Extended Bose–Hubbard model on the triangular lattice at fixed chemical potential: moment bootstrap

Each site of the infinite triangular lattice holds any number of bosons, n = b†b. A site has 6 neighbours.
H = −Σ_⟨ij⟩ (b_i†b_j + h.c.) + ½ Σ_⟨ij⟩ n_i n_j + 6 Σ n_i(n_i − 1) − 13 Σ n_i.
Bound e, the lowest energy per site over all particle numbers.

Bounds and proved ranges are rounded outwards (lower ends down, upper ends up). Gaps come from the rounded bounds.

For a first lower bound, dropping (b_i − b_j)†(b_i − b_j) ≥ 0 and n_i n_j ≥ 0 from every bond leaves 6n(n − 1) − 19n on each site. For n = 0, 1, 2, … this convex function starts 0, −19, −26, −21, −4, so e ≥ −26.

Trial states give the upper bounds −15.74 from a mean-field product with ⟨n⟩ = 1.52 and |⟨b⟩| = 1.11; −15.82 from a product of clusters of 4 sites.

The bootstrap works with the moments of a large periodic lattice's ground state, which stays a ground state when averaged over the space group, complex conjugation and the global phase. Let 1 be a neighbour of site 0, and average over the choices. Then
e = −13⟨n⟩ + 6⟨b†²b²⟩ − 6⟨b₀†b₁⟩ + (3/2)⟨n₀n₁⟩.
Minimizing this under constraints that the ground state obeys gives a lower bound. For any operators O, the matrix ⟨O†O′⟩ is positive (positivity), and ⟨[H, O]⟩ = 0 (stationarity). As no O can lower the energy, the matrix G(O, O′) = ½⟨O†[H, O′] + O′†[H, O]⟩ is positive too (stability). For example,
G(b, b) = 13⟨n⟩ − 12⟨b†²b²⟩ + 6⟨b₀†b₁⟩ − 3⟨n₀n₁⟩
G(b†, b†) = −13 + 14⟨n⟩ + 12⟨b†²b²⟩ − 6⟨b₀†b₁⟩ + 3⟨n₀n₁⟩
G(n, n) = 6⟨b₀†b₁⟩
G(b², b²) = 14⟨b†²b²⟩ − 24⟨b†³b³⟩ + 12⟨b₀†²b₀b₁⟩ − 6⟨b₀†²b₁†b₀²b₁⟩
G(b†b², b†b²) = ⟨b†²b²⟩ − 23⟨b†³b³⟩ − 12⟨b†⁴b⁴⟩ + 12⟨b₀†²b₀b₁⟩ − 3⟨b₀†²b₁†b₀²b₁⟩ + 6⟨b₀†³b₀²b₁⟩ − 3⟨b₀†³b₁†b₀³b₁⟩
G(b†², b†²) = −28 + 100⟨n⟩ + 130⟨b†²b²⟩ + 24⟨b†³b³⟩ − 24⟨b₀†b₁⟩ + 24⟨n₀n₁⟩ − 12⟨b₀†²b₀b₁⟩ + 6⟨b₀†²b₁†b₀²b₁⟩
G(b, b†b²) = ⟨b†²b²⟩ − 12⟨b†³b³⟩ + 6⟨b₀†²b₀b₁⟩ − 3⟨b₀†²b₁†b₀²b₁⟩

The first rung is positivity for the operators 1, b₀², b₀³, and b, b† and n on site 0 and its 6 neighbours. Later rungs add stationarity and stability, which grow with the moments in use, and these groups of operators with their adjoints (not counting any that the first rung has):
hops (12 operators): b_i†b_j, n_j on bonds at site 0
far (24 operators): b within two steps
cubics (62 operators): b_i, n_i b_i, n_i b_j, b_i†b_j² on the hops' bonds
pairs (25 operators): b_i², b_i b_j there
quartics (37 operators): b_i†²b_i², b_i†²b_i b_j, n_i n_j there
integers: ⟨O†(n₀ − m)(n₀ − m − 1)O′⟩ is positive, for m = 0…3 and O of degree 2 or less
Each dual certificate is checked in interval arithmetic. Its residual is controlled by a priori bounds ⟨b†ᵏbᵏ⟩ ≤ 2.6, 4.1, 5.0, 4.5, … for k = 1, 2, …, which follow from G(bᵏ, bᵏ) ≥ 0.

Each row keeps the earlier constraints. Where there was a choice, the first column shows the gap that each candidate would leave, and the best was taken. Gaps to −15.82 are relative to the size of the best trial state's hopping energy, which is 7.43.
gap if added | added | moments | largest matrix | e ≥ | gap | seconds (other candidates excluded)
– | first rung | 9 | 8 | −20.84 | 68% | 0.03
– | stationarity and stability | 24 | 8 | −20.84 | 68% | 0.03
hops 15%, far 68%, cubics 20%, pairs 68%, quartics 59%, integers 56% | hops | 82 | 20 | −16.93 | 15% | 0.08
far 15%, cubics 10%, pairs 11%, quartics 8.5%, integers 15% | quartics | 206 | 57 | −16.45 | 8.5% | 0.3
far 8.5%, cubics 7.8%, pairs 8.5%, integers 8.1% | cubics | 591 | 57 | −16.40 | 7.8% | 2
far 6.3%, pairs 7.8%, integers 7.7% | far | 858 | 57 | −16.29 | 6.3% | 4
pairs 6.3%, integers 6.3% | integers | 858 | 57 | −16.29 | 6.3% | 4
– | pairs | 859 | 57 | −16.29 | 6.3% | 5
The last rung has 41 stationarity equations. Its gap is 11% without stability, 8.9% without hops, 8.1% without cubics, 7.5% without far, 7.3% without quartics and still 6.3% without any one of integers, pairs or stationarity.

Some optimal moments of the first and last rungs follow. They are uncertified, and quantities at an optimum use their unrounded values. Extremizing a moment on the last rung, with the energy held below the best trial state's, proves a range for it. A dash marks a first-rung moment that isn't in e, or a range that wasn't calculated.
moment | first rung | last rung | proved range
⟨n⟩ | 1.67 | 1.54 | 1.41 to 1.64
⟨b†²b²⟩ | 1.11 | 1.32 | 1.02 to 1.55
⟨b₀†b₁⟩ | 1.67 | 1.27 | 1.06 to 1.36
⟨n₀n₁⟩ | 2.778 | 2.287 | –
⟨b†³b³⟩ | – | 0.502 | –
At the last optimum, G(b, b†b²)² ≤ G(b, b) G(b†b², b†b²) reads 1.33² ≤ 4.96 × 3.22. The density is strictly between 1 and 2, which excludes a Mott insulator of integer filling. In all, −16.29 ≤ e ≤ −15.82. Fitted to the last rung's moments, the operator A ≈ b₀ + 0.96n₀b₀ − 0.36 Σ_j b_j + 0.053n₀ Σ_j b_j − 0.063 Σ_j n_j b_j has ⟨A†A⟩ = 0.00031 before rounding, against 1.5 for its first term alone, so its square is a nearly tight constraint.

With stationarity, stability, hops, quartics and cubics added, at other chemical potentials:
coefficient of Σ n | e ≥ | trial state's e | ⟨n⟩
−7 | −8.40 | −7.92 | 0.96 to 1.25
−10 | −12.09 | −11.56 | 1.17 to 1.46
−16 | −21.33 | −20.71 | 1.59 to 1.86
−19 | −26.87 | −26.22 | 1.80 to 2.07